Consistent marginals for the spin-½ Heisenberg J₁–J₃ chain with a Dzyaloshinskii–Moriya term

Each site n ∈ ℤ has a spin Sₙ of length ½ (ħ = 1), and

H = Σₙ [−Sₙ·Sₙ₊₁ + Sₙ·Sₙ₊₃ + 0.25 (SᶻₙSˣₙ₊₁ − SˣₙSᶻₙ₊₁)].

Bound the ground-state energy per site, e, by requiring a cluster's density matrix to look translation invariant.

Gaps and percentages come from the printed, rounded numbers, unless stated otherwise.

On S₁…S₇, sharing each term equally among its copies gives

K = −(1/6) (S₁·S₂ + S₂·S₃ + S₃·S₄ + S₄·S₅ + S₅·S₆ + S₆·S₇) + (1/4) (S₁·S₄ + S₂·S₅ + S₃·S₆ + S₄·S₇) + (1/24) (Sᶻ₁Sˣ₂ − Sˣ₁Sᶻ₂ + Sᶻ₂Sˣ₃ − Sˣ₂Sᶻ₃ + Sᶻ₃Sˣ₄ − Sˣ₃Sᶻ₄ + Sᶻ₄Sˣ₅ − Sˣ₄Sᶻ₅ + Sᶻ₅Sˣ₆ − Sˣ₅Sᶻ₆ + Sᶻ₆Sˣ₇ − Sˣ₆Sᶻ₇),

whose translates add up to H. The lowest of the 128 levels of K is −0.70225. So e ≥ −0.7023 (bounds are verified and rounded outwards). Averaged over translations, the true state has the same reduced density matrix (marginal) on S₁…S₆ and S₂…S₇, and minimizing ⟨K⟩ under that condition raises the bound to −0.6084. To see what matters, each row below requires one more operator to have the same mean on all its copies in the cluster. Each was picked for its gain and simplicity, from up to 13 tried at that step.

operator | copies' means in the previous optimal density matrix | e ≥ | part of the full gain so far | lost if only this row is dropped (from unrounded values)
Sₙ·Sₙ₊₃ | −0.48, −0.68, −0.68, −0.48 | −0.6451 | 61% | 74%
Sₙ·Sₙ₊₁ | 0.120, 0.166, 0.089, 0.089, 0.166, 0.120 | −0.6421 | 64% | 8%
SᶻₙSˣₙ₊₂ | −0.094, −0.057, −0.097, −0.057, −0.094 | −0.6353 | 71% | 8%
SᶻₙSˣₙ₊₁ − SˣₙSᶻₙ₊₁ | −0.139, −0.161, −0.101, −0.101, −0.161, −0.139 | −0.6283 | 79% | 8%

The multipliers of these conditions add terms that cancel between translates. Rounded, they give the certificate

K′ = −0.14 S₁·S₂ − 0.12 S₂·S₃ − 0.24 S₃·S₄ − 0.24 S₄·S₅ − 0.12 S₅·S₆ − 0.14 S₆·S₇ + 0.48 S₁·S₄ + 0.02 S₂·S₅ + 0.02 S₃·S₆ + 0.48 S₄·S₇ − 0.04 (Sᶻ₁Sˣ₂ − Sˣ₁Sᶻ₂) − 0.02 (Sᶻ₂Sˣ₃ − Sˣ₂Sᶻ₃) + 0.185 (Sᶻ₃Sˣ₄ − Sˣ₃Sᶻ₄) + 0.185 (Sᶻ₄Sˣ₅ − Sˣ₄Sᶻ₅) − 0.02 (Sᶻ₅Sˣ₆ − Sˣ₅Sᶻ₆) − 0.04 (Sᶻ₆Sˣ₇ − Sˣ₆Sᶻ₇) − 0.12 Sᶻ₁Sˣ₃ + 0.14 Sᶻ₂Sˣ₄ − 0.04 Sᶻ₃Sˣ₅ + 0.14 Sᶻ₄Sˣ₆ − 0.12 Sᶻ₅Sˣ₇.

The lowest of the 128 levels of K′ is −0.62871. So e ≥ −0.6288. The last row's −0.6283 uses the multipliers before rounding, and the full −0.6084 uses all the conditions, in separate certificates.

Matrix-product states of bond dimension χ give e ≤ −0.463 (χ = 2), −0.527 (χ = 4), −0.549 (χ = 8), −0.553 (χ = 16) and −0.554 (χ = 32). The best product state found has −0.436, so the correlation energy is about 0.118. The table's three lower bounds impose no condition, equal means for the terms of H, and equal marginals. The gap from the third to −0.554 is given relative to the correlation energy.

cluster | states | no condition | terms of H | marginals | gap | time
S₁…S₄ | 16 | −0.865 | −0.820 | −0.819 | 225% | 0.03 s
S₁…S₅ | 32 | −0.815 | −0.814 | −0.814 | 220% | 0.03 s
S₁…S₆ | 64 | −0.820 | −0.814 | −0.814 | 220% | 0.1 s
S₁…S₇ | 128 | −0.7023 | −0.636 | −0.6084 | 46% | 3 s

Hence −0.6084 ≤ e ≤ −0.554. The lower bound comes from the marginals on S₁…S₇, by a separate certificate that is not printed. On S₁…S₇, operators outside H close 34% of the gap left at −0.636.

uncertified mean | optimum on 7 spins | trial state
Sₙ·Sₙ₊₁ | 0.129 | 0.117
Sₙ·Sₙ₊₃ | −0.453 | −0.406
SᶻₙSˣₙ₊₁ − SˣₙSᶻₙ₊₁ | −0.108 | −0.126
SᶻₙSˣₙ₊₂ | −0.062 | −0.068

The optimum has entropy 2.07 bits on S₁…S₇ but 2.47 on S₁…S₆, a drop that no translation-invariant state can have.

With coefficient g on O = SᶻₙSˣₙ₊₁ − SˣₙSᶻₙ₊₁, equal marginals within S₁…S₆ and freshly optimized trial states with χ ≤ 16 give:

g | e ≥ | e ≤ | product state | gap | ⟨O⟩ at the optimum | in the trial state
0.125 | −0.811 | −0.538 | −0.410 | 213% | −0.018 | −0.107
0.25 | −0.814 | −0.553 | −0.436 | 223% | −0.036 | −0.132
0.375 | −0.820 | −0.570 | −0.462 | 231% | −0.053 | −0.149
0.5 | −0.827 | −0.590 | −0.488 | 232% | −0.071 | −0.164
0.75 | −0.849 | −0.634 | −0.540 | 229% | −0.103 | −0.186